Bounds along a uniform stretch of H₈⁶⁺ (cube)

Two electrons move in the continuum around fixed nuclei: H(1), H(2), H(3) and H(4) go round the base of a cube of edge R, and H(5), H(6), H(7) and H(8) lie above them in that order. In atomic units Ĥ = h₁ + h₂ + 1/r₁₂ + 22.7946…/R, with h = −∇²/2 − 1/r_H(1) − 1/r_H(2) − 1/r_H(3) − 1/r_H(4) − 1/r_H(5) − 1/r_H(6) − 1/r_H(7) − 1/r_H(8), and the last term of Ĥ is the Coulomb energy among the centres. The point group is Oh, with H(1) at (0.50, −0.50, 0.50)R and the others placed by symmetry. Enclose the lowest singlet and triplet at R = 1.25, 2 and 3, and the two-electron levels between those sizes.

Bounds are rounded outwards (lower ones down, upper ones up), with a²L rounded down and the tangents' coefficients up. Gaps come from the printed numbers.

Certified lower bounds on the lowest few levels of h are:

R | 1a₁g | 1t₁u | 1t₂g | 1a₂u | 2a₁g
1.25 | −5.879 | −4.516 | −3.264 | −2.168 | −3.111
2 | −3.966 | −3.339 | −2.755 | −2.211 | −2.449
3 | −2.7838 | −2.4898 | −2.2314 | −2.0071 | −1.9579

The electrons' repulsion is positive, so filling those levels gives a lower bound, called bare. Bazley's bound restores part of the repulsion, by the Cauchy–Schwarz inequality 1/r₁₂ ≥ (Q r₁₂ Q)⁻¹ on a set Q of orbital pairs. Correlated Gaussians give the upper bound. If that lies below Bazley's bound ρ on the next level of the same symmetry (or a later one, if several are treated together), their residual, weighted by the inverse kinetic energy, gives a third lower bound (Temple and Lehmann). The lowest singlet has no node and so is totally symmetric, while for other spins the lower bounds are taken over every symmetry and Gaussians are tried in the likeliest. The leading configurations' weights are uncertified. These first tables omit the Coulomb energy among the centres, and give in brackets the gap to the upper bound as a share of the trial function's mean electron repulsion W.

R | lowest singlet found | W | bare | Bazley | ρ | best enclosure
1.25 | ¹A₁g (1a₁g)² 98% | 0.805 | −11.758 | −10.928 (4.4%) | −8.406 | [−10.8924140, −10.8923542] (0.0074%)
2 | ¹A₁g (1a₁g)² 96% | 0.521 | −7.932 | −7.376 (3.2%) | −6.139 | [−7.359621, −7.359492] (0.025%)
3 | ¹A₁g (1a₁g)² 93%, (1t₁u)² 4% | 0.341 | −5.5676 | −5.1895 (1.7%) | −4.592 | [−5.184308, −5.183863] (0.13%)

R | lowest triplet found | W | bare | Bazley | ρ | best enclosure
1.25 | ³T₁u 1a₁g 1t₁u over 99% | 0.595 | −10.395 | −9.798 (2.8%) | −7.969 | [−9.7813776, −9.7812903] (0.015%)
2 | ³T₁u 1a₁g 1t₁u 99% | 0.407 | −7.305 | −6.891 (2.2%) | −5.725 | [−6.882251, −6.882146] (0.026%)
3 | ³T₁u 1a₁g 1t₁u 98% | 0.281 | −5.2736 | −4.9832 (1.3%) | −4.451 | [−4.979764, −4.979521] (0.086%)

R | triplet − singlet with Bazley's bounds | with the best
1.25 | [1.0943542, 1.1467097] | [1.1109766, 1.1111237]
2 | [0.468492, 0.493854] | [0.477241, 0.477475]
3 | [0.200663, 0.209979] | [0.204099, 0.204787]

Scaling lengths by R turns R²Ĥ into a kinetic energy plus R times a fixed potential, so for the total energy R²E is concave. At each size a, adding the centres' unrounded energy gives totals L ≤ E ≤ U. Chords of a²L bound R²E from below, and the trial function, of kinetic energy T, gives the tangent a²T + a(U − T)R from above. U is raised by 0.0001, which covers the rounding of T for R ≥ a/2.

a | singlet [L, U] | T | a²L | tangent | halfway to the next size
1.25 | [7.3433, 7.3435] | 2.0576 | 11.4739 | 3.2150 + 6.6074R | E(1.625) ∈ [5.230, 5.276]
2 | [4.0377, 4.0380] | 1.0759 | 16.1508 | 4.3036 + 5.9242R | E(2.5) ∈ [3.030, 3.058]
3 | [2.4139, 2.4145] | 0.6691 | 21.7251 | 6.0219 + 5.2362R | —

a | triplet [L, U] | T | a²L | tangent | halfway to the next size
1.25 | [8.4543, 8.4546] | 2.8108 | 13.2098 | 4.3919 + 7.0548R | E(1.625) ∈ [5.920, 5.989]
2 | [4.5150, 4.5153] | 1.5199 | 18.0600 | 6.0796 + 5.9908R | E(2.5) ∈ [3.330, 3.368]
3 | [2.6184, 2.6189] | 0.9347 | 23.5656 | 8.4123 + 5.0526R | —